The equation of state of the attractive Hubbard model on a chain with triangles, pentagons and five sites per cell

Spin-½ electrons move on an infinite one-dimensional lattice with sites A, B, C, D and E in each cell. Each cell's bonds, with the far end's cell offset in brackets, are of four types:
  α: A–C, A–D, B–C, B–D
  β: C–D
  γ: D–E, C–E(1)
  δ: D–C(1)
Coordination numbers are 2 for A, B and E, and 5 for C and D.

  H = −Σ_bonds t T_ij + Σ_sites U d_i,

with T_ij = Σ_σ (c†_iσ c_jσ + h.c.), n_i = n_i↑ + n_i↓ and d_i = n_i↑ n_i↓. Here t = 1 and U = −4. Let e(n) be the ground-state energy per site at n electrons per site. What do bounds on it prove about the chemical potential, the charge gap at n = 4/5 and phase separation?

Bounds are rounded outwards (lower ones down, upper ones up), and the lines' intercepts down. Percentages come from the printed numbers.

Lower bounds come from Anderson's argument. In a symmetry-averaged state equivalent terms have equal means, so one cell of H − μ Σ n_i has the same mean as any cluster operator h with the same total coefficient for each type of term. That mean is at least the lowest level of h over all particle numbers, or the sum of these if several clusters share h. The equivalent sites are A ~ B and C ~ D. The coefficients are optimized on the sites A0 C0 D0 E0 (I) and A0 C0 D0 C1 (II), and then on D0 A1 B1 C1 D1 E1 C2 E2, there with T_ij and S_i·S_j allowed on further pairs (S_i the spin at i), in 3 s a point. Sites are named by position, so B1 is site B of cell 1. Upper bounds are from matrix-product states of bond dimension up to 56. The gap between the two is given relative to the energy that the upper bound gains over uncorrelated sites, filled at random so as to minimize just the on-site terms.

At n = 4/5, with sites numbered from 1 as listed, the coefficients on four sites, at μ = −2.25, round to
  h on I = −0.72 T_12 − 2.01 T_13 − 0.65 T_23 − 2 T_34 − 5.56 d_1 + 0.38 d_2 − 4.68 d_3 − 4 d_4 + 3.14 n_1 − 0.12 n_2 + 2.57 n_3 + 2.25 n_4.
  h on II = −0.26 T_12 − 1.01 T_13 − 0.35 T_23 − T_34 − 2.44 d_1 + 0.11 d_2 − 3.19 d_3 − 0.62 d_4 + 1.36 n_1 − 0.01 n_2 + 1.68 n_3 + 0.38 n_4.
With 0, 1, 2, … electrons the lowest levels are about 0.00, −0.99, −3.351, −3.347, −3.346, −2.66, −2.12, 1.01, 1.82 on I; 0.00, −0.51, −1.765, −1.768, −1.770, −1.49, −1.30, 0.16, 0.68 on II. The proved minima give e ≥ [−3.3515 − 1.7697 − 2.25 × 4]/5 ≥ −2.825. A separate certificate, not shown, has less rounded coefficients, and its own minima over all particle numbers give −2.824.

The table's other lower bounds, including all those on 8 sites, come from separate certificates that are not shown. Unless stated otherwise, what follows uses the better lower bound in each row. Each certificate holds at every density, as a line of slope μ below e(n).
n | lower bound, 4 sites | lower bound, 8 sites | upper bound | uncorrelated sites | gap | the better bound's line
1/5 | −0.871 | −0.829 | −0.771 | −0.400 | 16% | −0.001 − 4.141n
2/5 | −1.712 | −1.489 | −1.444 | −0.800 | 7.0% | −0.337 − 2.88n
4/5 | −2.824 | −2.425 | −2.358 | −1.600 | 8.8% | −0.83 − 1.994n
1 | −3.233 | −2.818 | −2.746 | −2.000 | 9.7% | −0.868 − 1.95n
6/5 | −3.560 | −3.205 | −3.134 | −2.400 | 9.7% | −0.927 − 1.899n
8/5 | −3.888 | −3.773 | −3.684 | −3.200 | 18% | −2.844 − 0.581n
9/5 | −3.947 | −3.889 | −3.852 | −3.600 | 15% | −2.885 − 0.558n
Exactly, e(0) = 0 and e(2) = −4.

Since e is convex, its slopes on either side of n lie between those of any chords to a lower and a higher density. The best chords give:
  n = 1/5: μ ≥ (−0.829 − 0)/0.2 ≥ −4.15 and μ ≤ (−1.444 + 0.829)/0.2 ≤ −3.07
  n = 2/5: μ ≥ (−1.489 + 0.771)/0.2 ≥ −3.59 and μ ≤ (−2.358 + 1.489)/0.4 ≤ −2.17
  n = 4/5: μ ≥ (−2.425 + 1.444)/0.4 ≥ −2.46 and μ ≤ (−3.134 + 2.425)/0.4 ≤ −1.77
  n = 1: μ ≥ (−2.818 + 1.444)/0.6 ≥ −2.29 and μ ≤ (−3.134 + 2.818)/0.2 ≤ −1.58
  n = 6/5: μ ≥ (−3.205 + 2.358)/0.4 ≥ −2.12 and μ ≤ (−3.684 + 3.205)/0.4 ≤ −1.19
  n = 8/5: μ ≥ (−3.773 + 3.134)/0.4 ≥ −1.60 and μ ≤ (−4 + 3.773)/0.4 ≤ −0.56
  n = 9/5: μ ≥ (−3.889 + 3.684)/0.2 ≥ −1.03 and μ ≤ (−4 + 3.889)/0.2 ≤ −0.55
The charge gap at n = 4/5, the jump of the slope, is at most −1.77 + 2.46 = 0.69. Chords cannot show that it is positive.

If two densities coexist, e is linear between them. That rules out these pairs, and any that enclose them:
  0 and 2/5: mixed with weights 1/2 and 1/2, they have energy at least −0.745, but e(1/5) ≤ −0.771;
  1/5 and 4/5: mixed with weights 2/3 and 1/3, they have energy at least −1.361, but e(2/5) ≤ −1.444;
  2/5 and 6/5: mixed with weights 1/2 and 1/2, they have energy at least −2.347, but e(4/5) ≤ −2.358;
  4/5 and 8/5: mixed with weights 1/2 and 1/2, they have energy at least −3.099, but e(6/5) ≤ −3.134;
  6/5 and 9/5: mixed with weights 1/3 and 2/3, they have energy at least −3.661, but e(8/5) ≤ −3.684.

At a given μ the density minimizes e − μn. A line a + sn and a trial value Φ of e − μn then require a + (s − μ)n ≤ Φ.
  At μ = −3.4 the state with n = 1/5 reaches −0.091, so n ≥ (−0.091 + 0.001)/(−4.141 + 3.4) ≥ 0.12 and n ≤ (−0.091 + 0.337)/(−2.88 + 3.4) ≤ 0.48.
  At μ = −2.7 the state with n = 2/5 reaches −0.364, so n ≥ (−0.364 + 0.001)/(−4.141 + 2.7) ≥ 0.25 and n ≤ (−0.364 + 0.830)/(−1.994 + 2.7) ≤ 0.67.
  At μ = −2 the state with n = 4/5 reaches −0.758, so n ≥ (−0.758 + 0.337)/(−2.88 + 2) ≥ 0.47 and n ≤ (−0.758 + 2.844)/(−0.581 + 2) ≤ 1.48.
  At μ = −1.3 the state with n = 8/5 reaches −1.604, so n ≥ (−1.604 + 0.868)/(−1.95 + 1.3) ≥ 1.13 and n ≤ (−1.604 + 2.844)/(−0.581 + 1.3) ≤ 1.73.